A Delsarte–Yudin test of the axes through a Reed–Solomon code of length 3 and dimension 2 over GF(9) as a ground state of 1/(r² + 1) on ℝP²³

N = 81 undirected axes in ℝ²⁴ act as classical particles. Two at an angle θ have the distance r = sin θ. The energy E sums 1/(r² + 1) over all 3240 pairs, and E₀ is its minimum. The candidate is the axes through the values of all polynomials of degree below 2 over GF(9) at 3 fixed points, with each symbol replaced by a vertex of a regular simplex in ℝ⁸ centred at 0 and the whole vector normalized.

Bounds are rounded outwards (lower ones down, upper ones up). Unlike other decimals, differences from a bound (also as percentages) use its printed value.

Words that differ in w places have the inner product 1 − (3/8)w. Any 2 symbols determine a word, so inclusion–exclusion counts its partners as 24 at w = 2, 56 at w = 3. For axes these inner products are squared.

With t = cos²θ, a pair has f(t) = 1/(2 − t). The zonal polynomials of ℝP²³ are P₁ = (24t − 1)/23, P₂ = (728t² − 156t + 3)/575, P₃ = (1792t³ − 840t² + 84t − 1)/1035, … Decimals are calculated from unrounded values, and then rounded.
t | partners n | f | P₁ | P₂ | P₃
1/64 | 56 | 64/127 | −5/184 | 379/294400 | 13/117760
1/16 | 24 | 16/31 | 1/46 | −5/736 | 1/736
So E/N = ½ Σ n f = 79936/3937. The candidate's structure factors S_k = 1 + Σ n P_k are S₁ = 0, S₂ = 33453/36800, S₃ = 15291/14720, so it's a 1-design. Any configuration's S_k are sums of squares, and for h = Σ c_k P_k,
2E/N = 81c₀ − h(1) + Σ n (f − h) + Σ_(k≥1) c_k S_k.
A bound needs h ≤ f and c₁, c₂, … ≥ 0.

Interpolating f at its own 1/64, 1/64, 1/16, 1/16 gives Newton coefficients 64/127, 4096/16129, 65536/499999, 0.0676502, and h = 0.51107459 + 0.26867558 P₁ + 0.12356267 P₂ + 0.039072521 P₃. It proves E₀/N ≥ 20.22732, and misses the candidate by (c₂S₂ + c₃S₃)/2 ≈ 0.0765.

With S₁ = 0 the 80 partners have the mean t = 19/640, so Jensen's inequality suggests a tangent nearby. At t = 1/30, f = 30/59 and f′ = 900/3481, so the tangent is h = 3555/6962 + (1725/6962) P₁. The slack f − h = (900/3481)(t − 1/30)²/(2 − t) is nonnegative on [0, 1). Hence E₀/N ≥ (81c₀ − h(1))/2 = (81 × 3555/6962 − 2640/3481)/2, and
20.30127 ≤ E₀/N ≤ 20.30379.

These bounds differ by 0.00252, which is 1.8% of the 0.139 saved over random positions. Of the slack, 45.6% comes from t = 1/64 and 54.4% from t = 1/16. The candidate is not a ground state: numerical descent reaches a verified E/N ≤ 20.30207, which is below the candidate's E/N by 0.00171, or 68% of the gap. So 20.30127 ≤ E₀/N ≤ 20.30207.